Checking a proposed bound for the XY model on a star with three arms

Each site has a spin ½ with Pauli matrices X, Y, Z, and a string is a product of these. A bound on the lowest eigenvalue E₀ is claimed by adding the numbered lines. Is the proof sound, and is the claim true?
  (a) H = −2X₁X₂ − 2X₁X₃ − 2X₁X₄ − Y₁Y₂ − Y₁Y₃ − Y₁Y₄
    (1) −2X₁X₂ − Y₁Y₃ − 2X₁X₄ ≥ −3, as these anticommute
    (2) −Y₁Y₂ ≥ −1
    (3) −2X₁X₃ − Y₁Y₄ ≥ −√5, as these anticommute
    Claim: E₀ ≥ −4 − √5
  (b) H = 2X₁X₂ + 2X₁X₃ + 2X₁X₄ + 3Y₁Y₂ + 3Y₁Y₃ + 3Y₁Y₄
    (1) 2X₁X₂ + 3Y₁Y₃ ≥ −3, as when one string is ±1 the rest have mean 0
    (2) 3Y₁Y₂ + 2X₁X₄ ≥ −3, as when one string is ±1 the rest have mean 0
    (3) 2X₁X₃ + 3Y₁Y₄ ≥ −√13, as these anticommute
    Claim: E₀ ≥ −6 − √13
  (c) H = 3X₁X₂ + 3X₁X₃ + 3X₁X₄ − Y₁Y₂ − Y₁Y₃ − Y₁Y₄
    (1) 3X₁X₂ − Y₁Y₃ ≥ −√10, as these anticommute
    (2) −Y₁Y₂ + 3X₁X₄ ≥ −√10, as these anticommute
    (3) 3X₁X₃ − Y₁Y₄ ≥ −√10, as these anticommute
    Claim: E₀ ≥ −3√10
  (d) H = −3X₁X₂ − X₁X₃ − X₁X₄ − Y₁Y₂ − Y₁Y₃ − Y₁Y₄
    (1) −3X₁X₂ − Y₁Y₃ ≥ −3, as when one string is ±1 the rest have mean 0
    (2) −Y₁Y₂ − X₁X₄ ≥ −1, as when one string is ±1 the rest have mean 0
    (3) −X₁X₃ − Y₁Y₄ ≥ −√2, as these anticommute
    Claim: E₀ ≥ −4 − √2

Proved bounds are rounded outwards (lower ones down, upper ones up). Percentages come from the rounded numbers as printed.

(a) Line by line:
(1) X₁X₂ and X₁X₄ commute, and leave the cross term 2(−2X₁X₂)(−2X₁X₄) = 8X₂X₄. The square is 9 + 8X₂X₄, so the minimum is −√17, not −3.
(2) (−Y₁Y₂)² = 1, so the minimum is −1.
(3) (−2X₁X₃ − Y₁Y₄)² = 5, so the minimum is −√5.
The left sides add up to H. With line (1) corrected, the argument proves only E₀ ≥ −√17 − 1 − √5 = −1 − √5 − √17 ≥ −7.3592, against the claimed −4 − √5 ≈ −6.2361.

For an upper bound, start from the uniform mixture with X₁X₂ = X₁X₃ = X₁X₄ = 1. With c = cos θ and s = sin θ, U = exp(iθG/2) has U†PU = cP + i·sPG if P anticommutes with G. Apply U in turn for
  G = Z₁X₃Y₄, c₁ = 24/25, s₁ = −7/25
  G = Z₁Y₃X₄, c₂ = 24/25, s₂ = −7/25
  G = Z₁Y₂X₄, c₃ = 40/41, s₃ = −9/41
Only products of the fixed strings have nonzero means in the starting state, so ⟨X₁X₂⟩ = c₁c₂ = 576/625, ⟨X₁X₃⟩ = c₁c₃ = 192/205, ⟨X₁X₄⟩ = c₂c₃ = 192/205, ⟨Y₁Y₂⟩ = −c₂s₃ = 216/1025, ⟨Y₁Y₃⟩ = −s₂c₃ = 56/205, ⟨Y₁Y₄⟩ = −s₁ = 7/25. This gives ⟨H⟩ = −2·(576/625) − 2·(192/205) − 2·(192/205) − 216/1025 − 56/205 − 7/25 ≤ −6.3534. That is below the claimed bound, so the claim is false.

Hence −7.3592 ≤ E₀ ≤ −6.3534, a gap of 16% of the trial energy's depth below the spectrum's mean (at 0). Numerically (uncertified) E₀ ≈ −6.4641, so the lower bound has 89% of the slack.

(b) Line by line:
(1) (2X₁X₂ + 3Y₁Y₃)² = 13, so the minimum is −√13, not −3. It is reached where no one string is ±1.
(2) (3Y₁Y₂ + 2X₁X₄)² = 13, so the minimum is −√13, not −3. It is reached where no one string is ±1.
(3) (2X₁X₃ + 3Y₁Y₄)² = 13, so the minimum is −√13.
The left sides add up to H. With lines (1) and (2) corrected, the argument proves only E₀ ≥ −√13 − √13 − √13 = −3√13 ≥ −10.8167, against the claimed −6 − √13 ≈ −9.6056.

For an upper bound, start from the uniform mixture with Y₁Y₂ = Y₁Y₃ = Y₁Y₄ = −1. Apply U in turn for
  G = Z₁X₃Y₄, c₁ = 24/25, s₁ = 7/25
  G = Z₁X₂Y₃, c₂ = 24/25, s₂ = 7/25
  G = Z₁Y₃X₄, c₃ = 24/25, s₃ = 7/25
Then ⟨X₁X₂⟩ = −s₂c₃ = −168/625, ⟨X₁X₃⟩ = −s₁ = −7/25, ⟨X₁X₄⟩ = −c₂s₃ = −168/625, ⟨Y₁Y₂⟩ = −c₁c₃ = −576/625, ⟨Y₁Y₃⟩ = −c₂c₃ = −576/625, ⟨Y₁Y₄⟩ = −c₁c₂ = −576/625. This gives ⟨H⟩ = 2·(−168/625) + 2·(−7/25) + 2·(−168/625) + 3·(−576/625) + 3·(−576/625) + 3·(−576/625) = −9.9296. That is below the claimed bound, so the claim is false.

Hence −10.8167 ≤ E₀ ≤ −9.9296, a gap of 8.9% of the trial energy's depth below the spectrum's mean (at 0). Numerically E₀ ≈ −10.2915, so the lower bound has 59% of the slack.

(c) Line by line:
(1) (3X₁X₂ − Y₁Y₃)² = 10, so the minimum is −√10.
(2) (−Y₁Y₂ + 3X₁X₄)² = 10, so the minimum is −√10.
(3) (3X₁X₃ − Y₁Y₄)² = 10, so the minimum is −√10.
The left sides add up to H. So the proof is sound, and E₀ ≥ −3√10 ≥ −9.4869.

For an upper bound, start from the uniform mixture with X₁X₂ = X₁X₃ = X₁X₄ = −1. Apply U in turn for
  G = Z₁X₃Y₄, c₁ = 40/41, s₁ = 9/41
  G = Z₁Y₃X₄, c₂ = 40/41, s₂ = 9/41
  G = Z₁Y₂X₄, c₃ = 40/41, s₃ = 9/41
Then ⟨X₁X₂⟩ = −c₁c₂ = −1600/1681, ⟨X₁X₃⟩ = −c₁c₃ = −1600/1681, ⟨X₁X₄⟩ = −c₂c₃ = −1600/1681, ⟨Y₁Y₂⟩ = c₂s₃ = 360/1681, ⟨Y₁Y₃⟩ = s₂c₃ = 360/1681, ⟨Y₁Y₄⟩ = s₁ = 9/41. This gives ⟨H⟩ = 3·(−1600/1681) + 3·(−1600/1681) + 3·(−1600/1681) − 360/1681 − 360/1681 − 9/41 ≤ −9.2141.

Hence −9.4869 ≤ E₀ ≤ −9.2141, a gap of 3.0% of the trial energy's depth below the spectrum's mean (at 0). Numerically E₀ ≈ −9.2915, so the lower bound has 72% of the slack.

(d) Line by line:
(1) (−3X₁X₂ − Y₁Y₃)² = 10, so the minimum is −√10, not −3. It is reached where no one string is ±1.
(2) (−Y₁Y₂ − X₁X₄)² = 2, so the minimum is −√2, not −1. It is reached where no one string is ±1.
(3) (−X₁X₃ − Y₁Y₄)² = 2, so the minimum is −√2.
The left sides add up to H. With lines (1) and (2) corrected, the argument proves only E₀ ≥ −√10 − √2 − √2 = −2√2 − √10 ≥ −5.9908, against the claimed −4 − √2 ≈ −5.4142.

For an upper bound, start from the uniform mixture with X₁X₂ = X₁X₃ = X₁X₄ = 1. Apply U in turn for
  G = Z₁Y₂X₄, c₁ = 15/17, s₁ = −8/17
  G = Z₁X₂Y₄, c₂ = 24/25, s₂ = −7/25
  G = Z₁X₂Y₃, c₃ = 40/41, s₃ = −9/41
Then ⟨X₁X₂⟩ = c₂c₃ = 192/205, ⟨X₁X₃⟩ = c₁c₂ = 72/85, ⟨X₁X₄⟩ = c₁c₃ = 600/697, ⟨Y₁Y₂⟩ = −s₁ = 8/17, ⟨Y₁Y₃⟩ = −c₂s₃ = 216/1025, ⟨Y₁Y₄⟩ = −s₂c₃ = 56/205. This gives ⟨H⟩ = −3·(192/205) − 72/85 − 600/697 − 8/17 − 216/1025 − 56/205 ≤ −5.4721. That is below the claimed bound, so the claim is false.

Hence −5.9908 ≤ E₀ ≤ −5.4721, a gap of 9.5% of the trial energy's depth below the spectrum's mean (at 0). Numerically E₀ ≈ −5.6272, so the lower bound has 70% of the slack.